Temple and Schur bounds for Fe₃Ni₂ as a cubane with a dangling site

Sites 1, 5 are Ni²⁺ (s = 1); sites 2, 3, 4 are Fe³⁺ (s = 5/2). H = Σ J Sᵢ·Sⱼ over 7 bonds (model values, cm⁻¹):
J = 60 on 2–3
J = 50 on 1–2
J = 22 on 1–4
J = 20 on 1–3, 4–5
J = 10 on 2–4, 3–4
Bound E(S), the lowest energy of total spin S, and find the ground state's spin.

Bounds are rounded outwards (lower ones down, upper ones up), and the squared elements w and the terms of Schur's sum are rounded up. Errors and differences come from the printed numbers.

With S(…) summing spins, H is H₀ = 20 S₁·S₃ + 60 S(1,3)·S₂ + 10 S(1,2,3,5)·S₄ plus V = −10 S₁·S₂ + 12 S₁·S₄ + 10 S₄·S₅. If S(1,3), S(1,2,3) and S(1,2,3,5) have spins a, b and c, H₀ has Kambe's levels ε = −20 a(a+1) + 30 b(b+1) − 5 c(c+1) + 5 S(S+1) − 413.75. Piece by piece,
  10 S₄·S(1,5) ≥ −10×2×(5/2 + 1) = −70
  −10 S₁·S₂ ≥ −10×1×(5/2) = −25
  2 S₁·S₄ ≥ −2×1×(5/2 + 1) = −7
Pairs in several pieces get their full J: 10 + 2 = 12 on 1–4. So V ≥ −70 − 25 − 7 = −102.

By Weyl, a sector's nth level is at least its nth ε − 102; ρ is this bound for n = 2. Its first Kambe state has ⟨H⟩ = η ≥ E, where each bond of V adds J × projection factors × the dot product of the groups it joins. V's squared elements w to other states follow from 6j symbols, and only nonzero ones are listed. Temple gives E ≥ η − Σw/(ρ − η) if η < ρ. The Schur complement gives E ≥ L if L < ρ and Σ w/(ε − 102 − L) ≤ η − L.

S = 1/2, 18 multiplets: (a, b, c) = (7/2, 1, 2) at ε = −695, (7/2, 2, 3) at −605, (7/2, 2, 2) at −575, (5/2, 1, 2) at −555, …
  η = −695 − 10×(2/7)×(−45/4) + 12×(9/28)×(−7) + 10×(1/2)×(−7) = −5074/7, between −724.858 and −724.857, and ρ = −707.
  To (7/2, 2, 3) at −605: w = 12²×9/56 < 23.15
  To (7/2, 2, 2) at −575: w = 12²×9/16 = 81
  To (5/2, 1, 2) at −555: w = (−4×10 − 7×12)²×25/588 < 653.8
  To (5/2, 2, 3) at −465: w = 12²×5/252 < 2.858
  To (5/2, 2, 2) at −435: w = 12²×5/72 = 10
  Temple: E ≥ −724.858 − 770.808/17.857 ≥ −768.03.
  Schur: L = −735.46 works, as 23.15/28.46 + 81/58.46 + 653.8/78.46 + 2.858/168.46 + 10/198.46 ≤ 0.814 + 1.386 + 8.333 + 0.017 + 0.051 = 10.601 ≤ 10.602.

S = 3/2, 33 multiplets: (a, b, c) = (7/2, 1, 2) at ε = −680, (7/2, 1, 1) at −660, (7/2, 2, 3) at −590, (5/2, 0, 1) at −580, …
  η = −680 − 10×(2/7)×(−45/4) + 12×(9/28)×(−11/2) + 10×(1/2)×(−11/2) = −4876/7, between −696.572 and −696.571, and ρ = −762.
  To (7/2, 1, 1) at −660: w = (9×12 − 14×10)²×3/448 < 6.858
  To (7/2, 2, 3) at −590: w = 12²×144/245 < 84.64
  To (5/2, 0, 1) at −580: w = 12²×5/6 = 120
  To (7/2, 2, 2) at −560: w = 12²×1089/3136 < 50.01
  To (7/2, 2, 1) at −540: w = 12²×27/2240 < 1.736
  To (5/2, 1, 2) at −540: w = (−8×10 − 11×12)²×25/2352 < 477.8
  To (5/2, 1, 1) at −520: w = 12²×25/112 < 32.15
  To (5/2, 2, 3) at −450: w = 12²×32/441 < 10.45
  To (5/2, 2, 2) at −420: w = 12²×605/14112 < 6.174
  To (5/2, 2, 1) at −400: w = 12²×1/672 < 0.2143
  Temple fails, as η ≥ ρ.
  Schur: L = −762.12 works, as 6.858/0.12 + 84.64/70.12 + 120/80.12 + 50.01/100.12 + 1.736/120.12 + 477.8/120.12 + 32.15/140.12 + 10.45/210.12 + 6.174/240.12 + 0.2143/260.12 ≤ 57.15 + 1.208 + 1.498 + 0.5 + 0.015 + 3.978 + 0.23 + 0.05 + 0.026 + 0.001 = 64.656 ≤ 65.548.

S = 5/2, 42 multiplets: (a, b, c) = (7/2, 1, 2) at ε = −655, (7/2, 1, 1) at −635, (7/2, 1, 0) at −625, (7/2, 2, 3) at −565, …
  η = −655 − 10×(2/7)×(−45/4) + 12×(9/28)×(−3) + 10×(1/2)×(−3) = −4546/7, between −649.429 and −649.428, and ρ = −737.
  To (7/2, 1, 1) at −635: w = (9×12 − 14×10)²×2/147 < 13.94
  To (7/2, 2, 3) at −565: w = 12²×2187/1960 < 160.7
  To (5/2, 0, 1) at −555: w = 12²×320/189 < 243.9
  To (7/2, 2, 2) at −535: w = 12²×81/784 < 14.88
  To (7/2, 2, 1) at −515: w = 12²×6/245 < 3.527
  To (5/2, 1, 2) at −515: w = (−4×10 − 3×12)²×25/588 < 245.6
  To (5/2, 1, 1) at −495: w = 12²×200/441 < 65.31
  To (5/2, 2, 3) at −425: w = 12²×27/196 < 19.84
  To (5/2, 2, 2) at −395: w = 12²×5/392 < 1.837
  To (5/2, 2, 1) at −375: w = 12²×4/1323 < 0.4354
  Temple fails, as η ≥ ρ.
  Schur: L = −737.18 works, as 13.94/0.18 + 160.7/70.18 + 243.9/80.18 + 14.88/100.18 + 3.527/120.18 + 245.6/120.18 + 65.31/140.18 + 19.84/210.18 + 1.837/240.18 + 0.4354/260.18 ≤ 77.445 + 2.29 + 3.042 + 0.149 + 0.03 + 2.044 + 0.466 + 0.095 + 0.008 + 0.002 = 85.571 ≤ 87.751.

S = 7/2, 42 multiplets: (a, b, c) = (7/2, 1, 2) at ε = −620, (7/2, 1, 1) at −600, (7/2, 2, 3) at −530, (5/2, 0, 1) at −520, …
  η = −620 − 10×(2/7)×(−45/4) + 12×(9/28)×(1/2) + 10×(1/2)×(1/2) = −4084/7, between −583.429 and −583.428, and ρ = −702.
  To (7/2, 1, 1) at −600: w = (9×12 − 14×10)²×45/3136 < 14.7
  To (7/2, 2, 3) at −530: w = 12²×72/49 < 211.6
  To (5/2, 0, 1) at −520: w = 12²×25/14 < 257.2
  To (7/2, 2, 2) at −500: w = 12²×9/3136 < 0.4133
  To (7/2, 2, 1) at −480: w = 12²×81/3136 < 3.72
  To (5/2, 1, 2) at −480: w = (−8×10 + 12)²×25/2352 < 49.15
  To (5/2, 1, 1) at −460: w = 12²×375/784 < 68.88
  To (5/2, 2, 3) at −390: w = 12²×80/441 < 26.13
  To (5/2, 2, 2) at −360: w = 12²×5/14112 < 0.05103
  To (5/2, 2, 1) at −340: w = 12²×5/1568 < 0.4592
  Temple fails, as η ≥ ρ.
  Schur: L = −702.14 works, as 14.7/0.14 + 211.6/70.14 + 257.2/80.14 + 0.4133/100.14 + 3.72/120.14 + 49.15/120.14 + 68.88/140.14 + 26.13/210.14 + 0.05103/240.14 + 0.4592/260.14 ≤ 105 + 3.017 + 3.21 + 0.005 + 0.031 + 0.41 + 0.492 + 0.125 + 0.001 + 0.002 = 112.293 ≤ 118.711.

Diagonalization certifies −730.1692 ≤ E(1/2) ≤ −730.1691. Errors from that upper end, relative to η − E ≈ −724.857 + 730.1691 = 5.3121, with Schur and Ritz keeping the lowest Kambe states exactly:
  Weyl: ≥ −797 (1258%)
  Temple: ≥ −768.03 (713%)
  1 state: ≥ −735.46 (99.6%), ≤ −724.857 (100%)
  2 states: ≥ −734.89 (89%), ≤ −725.11 (95.2%)
  3 states: ≥ −733.82 (69%), ≤ −725.70 (84%)
  5 states: ≥ −730.261 (1.7%), ≤ −729.89 (5.3%)
  9 states: ≥ −730.1721 (0.056%), ≤ −730.157 (0.23%)
  16 states: ≥ −730.1692 (<0.01%), ≤ −730.1691 (<0.01%)
Second-order perturbation theory, −724.857 − 23.15/90 − 81/120 − 653.8/140 − 2.858/230 − 10/260 ≈ −730.51, is too low by 6.4% of η − E.

For other spins Weyl gives E(9/2) ≥ −677 from (7/2, 1, 2), E(11/2) ≥ −532 from (7/2, 2, 3), E(13/2) ≥ −327 from (7/2, 3, 4), and no less for the rest. That leaves S = 1/2, 3/2 and 5/2 open. With every sector diagonalized, E(1/2) ≤ −730.1691 and any other spin has E ≥ −702.826, so 1/2 is lowest, by at least 27.3431 cm⁻¹.